Lowest level of a dodecomino with hard, attractive and free walls

· · · A ·
· · B C ·
D E F G H
I J K L ·

In the union of these 12 unit squares, a particle has the energy ∫|∇ψ|² + ∮αψ², so that ∂ψ/∂n + αψ = 0 on the boundary. Here α = 0 (free, or Neumann) along the left of DI and the top of H; α = −1 along the right of AC and the top of A; and α = ∞ (hard, ψ = 0) on every other wall. Bound the lowest eigenvalue λ, in the continuum, and decide its sign. Also bound s = ∫ψ² over the walls with α = −1, for the normalized ground state.

Bounds are rounded outwards (lower ones down, upper ones up). Gaps and the bounds on s come from the printed numbers.

Along a straight run of squares, the energy per unit probability is at least the lowest level of an interval with the same length and end coefficients.

direction | runs | length | α at the ends | level ≥
along x | A | 1 | −1, ∞ | 0
along x | BC | 2 | −1, ∞ | −0.917
along x | DEFGH | 5 | 0, ∞ | 0.098
along x | IJKL | 4 | 0, ∞ | 0.154
along y | ACGL | 4 | −1, ∞ | −0.999
along y | BFK | 3 | ∞, ∞ | 1.096
along y | DI, EJ | 2 | ∞, ∞ | 2.467
along y | H | 1 | 0, ∞ | 2.467

No square's two runs are cheaper than C's, so slicing gives λ ≥ −1.916.

From above, try a piecewise bilinear ψ with these corner values:

 ·  ·  ·  0 20  ·
 ·  ·  0  0  7  ·
 0  0  0  1  1  0
 0  0  0  0  0  0
 0  0  0  0  0  ·

Summed over A to L, ∫|∇ψ|² = (1516 + 4 + 160 + 0 + 0 + 4 + 6 + 4 + 0 + 0 + 0 + 0)/6 = 847/3 and ∫ψ² = (2356 + 4 + 250 + 0 + 0 + 4 + 12 + 4 + 0 + 0 + 0 + 0)/36 = 1315/18. The integral of ψ² is 1046/3 where α = −1. So λ ≤ −1194/1315 ≤ −0.9079.

Hersch's method gives each shared edge its own number p, and adds p∫ψ² over that edge to the energy on one side and −p∫ψ² on the other, which changes nothing in total. Each square then separates into intervals with these Robin coefficients at their ends (α at walls), and λ is at least the lowest square's level. The table gives each interval's two coefficients and its ground state, with rounded constants and coordinates measured within the square, and adds up the exact levels, each rounded down.

square | x ends: ground state | y ends: ground state | level ≥
A | (∞, −1): x | (0.8, −1): cosh(1.03y + 1.0) | −1.067
B | (∞, −2.2): sinh(2.14x) | (0.8, ∞): sin(1.96(1−y)) | −4.580 + 3.836 = −0.744
C | (2.2, −1): sinh(0.851x + 0.41) | (1.8, −0.8): sinh(0.576y + 0.33) | −0.724 − 0.332 = −1.056
D | (0, −1.6): cosh(1.71x) | (−0.2, ∞): sin(1.43(1−y)) | −2.920 + 2.050 = −0.870
E | (1.6, −2.2): cosh(2.21x + 0.92) | (1, ∞): sin(2.03(1−y)) | −4.878 + 4.115 = −0.763
F | (2.2, −0.9): sinh(0.692x + 0.33) | (1.5, −0.8): sinh(0.638y + 0.45) | −0.479 − 0.408 = −0.887
G | (0.9, 1.9): cos(1.46x − 0.55) | (2, −1.8): sinh(1.79y + 1.5) | 2.145 − 3.221 = −1.076
H | (−1.9, ∞): sinh(1.80(1−x)) | (∞, 0): sin(πy/2) | −3.236 + 2.467 = −0.769
I | (0, −1.9): cosh(1.97x) | (∞, 0.2): sin(1.69y) | −3.900 + 2.851 = −1.049
J | (1.9, −1): sinh(0.882x + 0.50) | (∞, −1): y | −0.778
K | (1, −0.1): cos(0.781x − 0.91) | (∞, −1.5): sinh(1.29y) | 0.609 − 1.659 = −1.050
L | (0.1, ∞): sin(1.63(1−x)) | (∞, −2): sinh(1.92y) | 2.663 − 3.668 = −1.005

Hence λ ≥ −1.076, set by G. Subdividing tightens this. Each row below uses the optimal p on its grid for the lower bound, and Rayleigh–Ritz with piecewise biquadratic functions for the upper one. The best trial state's kinetic energy is 3.91. Graded parts grow as 1:3:5:… from both ends.

parts per side | numbers p | functions | lower | upper | gap/kinetic energy | time
1 | 15 | 41 | −1.063 | −1.003 | 1.5% | 8 ms
2 equal | 78 | 179 | −1.040 | −1.012 | 0.72% | 20 ms
4 graded | 348 | 743 | −1.0247 | −1.0159 | 0.23% | 40 ms
8 graded | 1464 | 3023 | −1.0193 | −1.0166 | 0.069% | 0.1 s
16 graded | 6000 | 12191 | −1.01750 | −1.01677 | 0.019% | 0.5 s

The attraction pulls λ below zero, which the bilinear trial state is the first to prove.

If α = −1 is changed to β, the old ground state shows that the new level is at most −1.01677 + (β + 1)s.

β | lower | upper | hence
−1.5 | −3.9110 | −3.9106 | s ≤ 5.79
−1.1 | −1.5281 | −1.5271 | s ≤ 5.12
−0.9 | −0.5430 | −0.5413 | s ≥ 4.73
−0.5 | 0.9682 | 0.9723 | s ≥ 3.96

The best biquadratic trial state has s = 4.93, with 59.4% along the right of AC and 40.6% along the top of A.